Stark shift of acetyl nitrate at 15 kV/cm

Treat acetyl nitrate (SMILES CC(=O)O[N+](=O)[O-]), with the dihedrals O–N–O–C near 90° and O–C–O–N near 0°, as a rigid rotor with principal axes a, b and c, ignoring nuclear spin and any torsion or inversion (whose tunnelling can average away a component of a real dipole). Its calculated dipole (B3LYP/def2-SVPD) is 2.43 D along the a axis, 2.13 D along the b axis and 0.1 D along the c axis. With no angular momentum about the field, a state is a function of the field's direction n = (x, y, z) in the frame (a, b, c). In GHz, with its rounded rotational constants, a coupling of 0.5034 per D·kV/cm and L = −i n×∇ on the unit sphere,

H = 5.968 L_x² + 1.821 L_y² + 1.784 L_z² − 18.3x − 16.1y − 0.8z.

Bound its lowest eigenvalue E, and how well 15 kV/cm orients the dipole. All claims are about this model, not about experiment.

Bounds, including derived ones and any figure marked "at least", are rounded outwards (lower ones down, upper ones up), and the field term's minimum is rounded down. Gaps and percentages come from the printed bounds.

The field term alone gives E ≥ −24.3873. To use the kinetic energy, take Barta's bound E ≥ min Hψ/ψ with ψ = exp(k·n). The linear part of this local energy is (3.605k_x − 18.3)x + (7.752k_y − 16.1)y + (7.789k_z − 0.8)z, and the rest is −5.968(n×k)_x² − 1.821(n×k)_y² − 1.784(n×k)_z². Cancelling the linear part, with k ≈ (5.08, 2.08, 0.103), proves E ≥ −72.8, worse than before. The better choice k = (1.5, 0.96, 0.048) has

Hψ/ψ ≈ −12.893x − 8.658y − 0.426z − 1.648x² + 5.138xy + 0.262xz − 4.028y² + 0.55yz − 9.597z².

Add 9.62(x² + y² + z² − 1), which is zero, and complete the squares:

7.972(x + 0.3223y + 0.01645z − 0.8086)² + 4.764(y + 0.04885z − 0.4726)² + 0.009114(z + 0.3247)² − 15.898.

Done in exact fractions, this gives E ≥ −15.90.

From above, k = (1.9, 1.17, 0.06) has |⟨n⟩| = coth 2|k| − 1/(2|k|) = 0.7762660, with |k| = 2.232151, and energy (0.7762660/2.232151)(1.8025·1.9² + 3.876·1.17² + 3.8945·0.06² − 18.3·1.9 − 16.1·1.17 − 0.8·0.06). Hence E ≤ −14.546.

For a convergent ladder, keep the spherical harmonics up to J, and within the rest replace the field term by its minimum, about −24.3873. That lowers H and leaves only shell J + 1 coupled; higher shells lie above 1.784(J + 2)(J + 3) − 24.3873. At J = 0 the coupled levels solve E = −18.3²/[3(−20.78 − E)] − 16.1²/[3(−16.64 − E)] − 0.8²/[3(−16.60 − E)], and the bound is the least of all these.

J | lower | Ritz (upper) | gap/|E| | time
0 | −27 | 0 | 185% | 4 ms
1 | −20.7 | −11.7 | 62% | 4 ms
2 | −15.22 | −14.23 | 6.8% | 7 ms
3 | −14.626 | −14.582 | 0.30% | 5 ms
4 | −14.6075 | −14.6062 | 0.0089% | 6 ms
5 | −14.607103 | −14.607081 | 0.00015% | 8 ms
6 | −14.607098 | −14.607097 | 6.8×10⁻⁶% | 9 ms

So the exponentials miss E by 8.9% from below and 0.42% from above, and the ladder passes them at J = 2 and J = 3. Second-order perturbation theory, −(18.3²/3.605 + 16.1²/7.752 + 0.8²/7.789)/3 = −42.1, is too low by at least 27. Harmonic libration about the field, with quanta 9.328 and 13.31, gives half their sum less 24.3873, or −13.07, too high by at least 1.5. Taken alone, the dipole along a gives [−11.110, −11.109], the dipole along b gives [−7.0855, −7.0854] and the dipole along c gives [−0.027324, −0.027323]; their sum is too low by at least 3.6.

E is concave in the field, and its slope against the relative field is −√(18.3² + 16.1² + 0.8²)⟨cos⟩, for the angle between dipole and field. At 14.85 and 15.15 kV/cm it is at least −14.42015 and −14.79434, against at most −14.60709 midway. So (−14.42015 + 14.60709)/0.01 ≤ √(18.3² + 16.1² + 0.8²)⟨cos⟩ ≤ (−14.60709 + 14.79434)/0.01, and for acetyl nitrate ⟨cos⟩ lies in [0.7665, 0.7679]. The last Ritz state has ⟨n⟩ = (0.659, 0.412, 0.02), uncertified, for a dipole along (0.75, 0.66, 0.033). The next eigenvalue of this H, 3.605 above E without a field, lies in [−4.201447, −4.201438] by the last row's matrices, which is 10.4056 to 10.4057 above it.

Gaps and ratios use the printed bounds unless stated. Intermediate decimals and uncertified values are each rounded from full precision. The comparisons with E use the table's best bounds, which are tighter than the worked exponentials'.